Re¹⁷⁺ with a weaker or stronger exclusion principle

The rhenium ion Re¹⁷⁺ has 58 electrons and a fixed nucleus, with H = Σᵢ(−½∇ᵢ² − 75/rᵢ) + W (continuum, nonrelativistic, atomic units), where W sums 1/rᵢⱼ over 1653 pairs. Suppose that the electrons were fermions with g spin states: g = 2 is the real case, and g = 58 has the same lowest energy as bosons. Bound the lowest energy E(g) for g = 1, 2, 3, 4, 6 and 58.

Bounds on energies and on their ratios are rounded outwards (lower ones down, upper ones up). Gaps and percentages come from the printed numbers.

Without W, shell n holds gn² particles at −2812.5/n²:

g | shell populations | Σ 1/(2n²) | E(g) ≥
1 | 1, 4, 9, 16, 25, 3 | 61/24 | −14297
2 | 2, 8, 18, 30 | 63/16 | −22149
3 | 3, 12, 27, 16 | 5 | −28125
4 | 4, 16, 36, 2 | 97/16 | −34102
6 | 6, 24, 28 | 68/9 | −42500
58 | 58 | 29 | −163125

Smearing the 58 electrons to Gaussians of width s lowers their repulsion, and their difference from a screening charge (charges q shaped like exp(−r²/a²)) has a positive Coulomb energy. Dropping that square gives Onsager's inequality W ≥ Σᵢu(rᵢ) − D, with u(r) = maxₛ[Σq erf(r/√(a² + s²))/r − 1/(√(2π)s)] and D = ΣΣqq′/√(π(a² + a′²)). That leaves independent electrons, whose lowest levels we add up. This holds for every g, with g(2l + 1) places in each level of −½∇² − 75/r + u.

For g = 1, (q, a) = (2.1, 0.034), (6.9, 0.1), (17.2, 0.26), (31.3, 0.67) gives D ≤ 3385.49 and, per electron, the lower bounds 1s −2575.48, 2s −502.06, 2p³ −494.34, 3s −154.64, 3p³ −150.11, 3d⁵ −141.15, 4s −55.42, 4p³ −52.90, 4d⁵ −47.96, 4f⁷ −40.91, 5s −22.51, 5p³ −21.21, 5d⁵ −18.71, 5f⁷ −15.23, 6s −11.47, 5g⁹ −10.96, 6p² −10.85, so E(1) ≥ −7029.68 − 3385.49 ≥ −10416. Hartree–Fock for 1s 2s 2p³ 3s 3p³ 3d⁵ 4s 4p³ 4d⁵ 4f⁷ 5s 5p³ 5d⁵ 5f⁷ 5g⁸ 6s 6p³ gives E(1) ≤ −10281.

For g = 2, (q, a) = (1.7, 0.02), (6.2, 0.057), (16.3, 0.15), (33.4, 0.41) gives D ≤ 5360.63 (the unrounded sum of self-energies near 57.6, 269, 707, 1085 and cross terms near 197, 207, 156, 711, 564, 1407) and, per electron, the lower bounds 1s² −2449.72, 2s² −420.84, 2p⁶ −405.88, 3s² −109.34, 3p⁶ −102.10, 3d¹⁰ −88.24, 4s² −34.30, 4p⁶ −31.14, 4d¹⁰ −25.25, 4f¹² −17.30, so E(2) ≥ −10605.62 − 5360.63 ≥ −15967. Hartree–Fock for [Kr] 4d¹⁰ 4f¹² gives E(2) ≤ −15682.

For g = 3, (q, a) = (2.4, 0.017), (8.8, 0.056), (25.2, 0.16), (21.6, 0.45) gives D ≤ 6880.26 and, per electron, the lower bounds 1s³ −2349.57, 2s³ −366.66, 2p⁹ −345.60, 3s³ −87.39, 3p⁹ −78.49, 3d¹⁵ −61.73, 4s³ −28.69, 4p⁹ −25.48, 4d⁴ −19.85, so E(3) ≥ −13548.41 − 6880.26 ≥ −20429. Hartree–Fock for 1s³ 2s³ 2p⁹ 3s³ 3p⁹ 3d¹⁵ 4s³ 4p⁹ 4d⁴ gives E(3) ≤ −20017.

For g = 4, (q, a) = (3.1, 0.016), (12.4, 0.058), (29, 0.18), (13.3, 0.34) gives D ≤ 8604.12 and, per electron, the lower bounds 1s⁴ −2262.17, 2s⁴ −320.57, 2p¹² −294.62, 3s⁴ −66.93, 3p¹² −57.32, 3d²⁰ −39.71, 4s² −23.35, so E(4) ≥ −15662.86 − 8604.12 ≥ −24267. Hartree–Fock for 1s⁴ 2s⁴ 2p¹² 3s⁴ 3p¹² 3d²⁰ 4s² gives E(4) ≤ −23723.

For g = 6, (q, a) = (3, 0.013), (4.3, 0.03), (19.5, 0.071), (30.8, 0.24) gives D ≤ 10582.21 and, per electron, the lower bounds 1s⁶ −2133.09, 2s⁶ −274.73, 2p¹⁸ −240.42, 3s⁶ −58.01, 3p¹⁸ −47.99, 3d⁴ −31.71, so E(6) ≥ −20113.20 − 10582.21 ≥ −30696. Hartree–Fock for 1s⁶ 2s⁶ 2p¹⁸ 3s⁶ 3p¹⁸ 3d⁴ gives E(6) ≤ −29958.

For g = 58, (q, a) = (2, 0.0062), (14.6, 0.013), (28.2, 0.024), (13, 0.045) gives D ≤ 56721.03 (the unrounded sum of self-energies near 257, 6541, 13219, 1498 and cross terms near 2288, 2567, 646, 17021, 4572, 8111) and, per electron, the lower bounds 1s⁵⁸ −757.05, so E(58) ≥ −43908.90 − 56721.03 ≥ −100630. Hartree–Fock for 1s⁵⁸ gives E(58) ≤ −96213. By hand, 58 copies of exp(−ζr) with ζ = 75 − 5 × 57/16 = 57.1875 give −58ζ²/2 ≤ −94841.

Each gap, split by evaluating the steps in the determinant, against its exchange and self-interaction energy X (uncertified):

g | gap | gap/upper bound's size | smearing loss | dropped square | the rest | X | gap/X
1 | 135 | 1.3% | 49 | 84 | 2 | 234 | 0.58
2 | 285 | 1.8% | 124 | 158 | 3 | 298 | 0.96
3 | 412 | 2.1% | 183 | 226 | 3 | 338 | 1.2
4 | 544 | 2.3% | 242 | 297 | 5 | 379 | 1.4
6 | 738 | 2.5% | 326 | 406 | 6 | 423 | 1.7
58 | 4417 | 4.6% | 1721 | 2652 | 44 | 985 | 4.5

Thomas–Fermi theory would make E proportional to g^(2/3), which ratios of the bounds can test.

g | (g/2)^(2/3) | E(g)/E(2), certified | that scaling is
1 | 0.630 | 0.643 to 0.665 | too small
3 | 1.310 | 1.253 to 1.303 | too large
4 | 1.587 | 1.485 to 1.548 | too large
6 | 2.080 | 1.876 to 1.958 | too large
58 | 9.439 | 6.025 to 6.417 | too large

So the exclusion principle costs Re¹⁷⁺ between 80246 and 84948 hartree.